The one-dimensional soft-Coulomb model of [Be–Li]³⁺

Four electrons on a continuous line repel by w(r) = 1/√(r² + 1), in atomic units. Fixed nuclei of charges 4 and 3 at x = −3 and 3 attract each with v(x) = −4/√((x + 3)² + 1) − 3/√((x − 3)² + 1). E is the lowest singlet, and E′ the second singlet. Nuclear repulsion is not included.

Bounds, including those on v and orbital energies, are rounded outwards (lower ones down, upper ones up). Gaps come from the printed numbers.

Cutting the line at ±12 with Neumann conditions can only lower E, and v ≥ −0.642 outside. With one, two, three or four electrons out there, their repulsion dropped and the rest bounded as below, the energy is at least −9.284 − 0.642 = −9.926, −6.620 − 2 × 0.642 = −7.904, −3.711 − 3 × 0.642 = −5.637 or −4 × 0.642 = −2.568. So a lower bound for |x| < 12 holds on the whole line, up to −9.926.

At the nuclei, v(−3) = −4 − 3/√37 = −4.493 and v(3) = −4/√37 − 3 = −3.658. Inside the cuts, orbitals 1 to 7 have energies of at least −3.711, −3.010, −2.540, −2.137, −1.871, −1.547, −1.272. Dropping w gives E ≥ −2 × 3.711 − 2 × 3.010 = −13.442.

A preliminary trial state gives E ≤ −11.17. Bazley's inequality w ≥ P[P(w + c)⁻¹P]⁻¹P − c holds for any projection P and shift c > 0. If P keeps the orbital products with energy under the cutoff −11.17 + 6c, all others stay at or above −11.17, and a finite matrix gives the bound. Projected singly, the pairs in the orbitals (1,1,2,2), even or odd under exchange, would trade means for harmonic means:
pair | number | ⟨w⟩ | 1/⟨1/(w + 0.02)⟩ − 0.02
(1,1) even | 1 | 0.813 | 0.770
(1,2) odd | 3 | 0.174 − 3×10⁻⁵ ≈ 0.174 | 0.170
(1,2) even | 1 | 0.174 + 3×10⁻⁵ ≈ 0.174 | 0.170
(2,2) even | 1 | 0.787 | 0.732
First order is about −13.442 + 0.813 + 3 × 0.174 + 0.174 + 0.787 ≈ −11.146. The cutoff −11.05 keeps 29 singlets and gives −11.200. The best trial state's main configurations in the first eight orbitals have these uncertified weights.
orbitals | energy | in that matrix's lowest state | in the best trial state
(1,1,2,2) | −2 × 3.711 − 2 × 3.010 = −13.442 | 0.9848 | 0.9794
(1,1,2,6) | −2 × 3.711 − 3.010 − 1.547 = −11.979 | 0.0033 | 0.0042
(1,1,2,5) | −2 × 3.711 − 3.010 − 1.871 = −12.303 | 0.0024 | 0.0025
(1,2,2,5) | −3.711 − 2 × 3.010 − 1.871 = −11.602 | 0.0016 | 0.0023
(1,1,4,4) | −2 × 3.711 − 2 × 2.137 = −11.696 | 0.0013 | 0.0018
(2,2,3,3) | −2 × 3.010 − 2 × 2.540 = −11.100 | 0.0011 | 0.0016
(1,1,2,7) | −2 × 3.711 − 3.010 − 1.272 = −11.704 | 0.0009 | 0.0013
all others | – | 0.0046 | 0.0069

Rayleigh–Ritz with walls at ±12 gives upper bounds, and gaps are relative to w's effect, 2.27.
c | cutoff | Neumann states | lower | upper | gap | time
0.02 | −11.05 | 29 | −11.200 | −11.168 | 1.4% | 0.17 s
0.15 | −10.27 | 71 | −11.187 | −11.170 | 0.75% | 0.24 s
0.3 | −9.37 | 177 | −11.1796 | −11.1724 | 0.32% | 0.24 s
0.5 | −8.17 | 501 | −11.1762 | −11.1731 | 0.14% | 0.69 s
0.7 | −6.97 | 1206 | −11.1749 | −11.1734 | 0.066% | 2.5 s
So −11.1749 ≤ E ≤ −11.1734. Removing electrons in turn (the least spin is lowest, by Lieb–Mattis) leaves [Be–Li]⁴⁺ in [−9.28277, −9.28206], costing 1.89063 to 1.89284, then [Be–Li]⁵⁺ in [−6.61977, −6.61975], costing 2.66229 to 2.66302, then [Be–Li]⁶⁺ in [−3.71016, −3.71015], costing 2.90959 to 2.90962.

The same method encloses the other state.
state | bound without w (inside the cuts) | main orbitals and weight | lower | upper | minus E
second singlet | −12.972 | (1,1,2,3), 84% | −10.5136 | −10.5108 | [0.6598, 0.6641]

Moving the two nuclei gives:
distance | nuclear repulsion | that plus E | E′ − E
5 | 12w(5) = 2.3534 | [−9.1542, −9.1513] | [0.6407, 0.6499]
5.5 | 12w(5.5) = 2.1466 | [−9.1803, −9.1773] | [0.6461, 0.6554]
6 | 12w(6) = 1.97279 | [−9.2022, −9.2006] | [0.6598, 0.6641]
6.5 | 12w(6.5) = 1.8247 | [−9.2240, −9.2208] | [0.6679, 0.6777]
7.5 | 12w(7.5) = 1.5860 | [−9.2586, −9.2553] | [0.6869, 0.6976]
The total falls at each step outwards.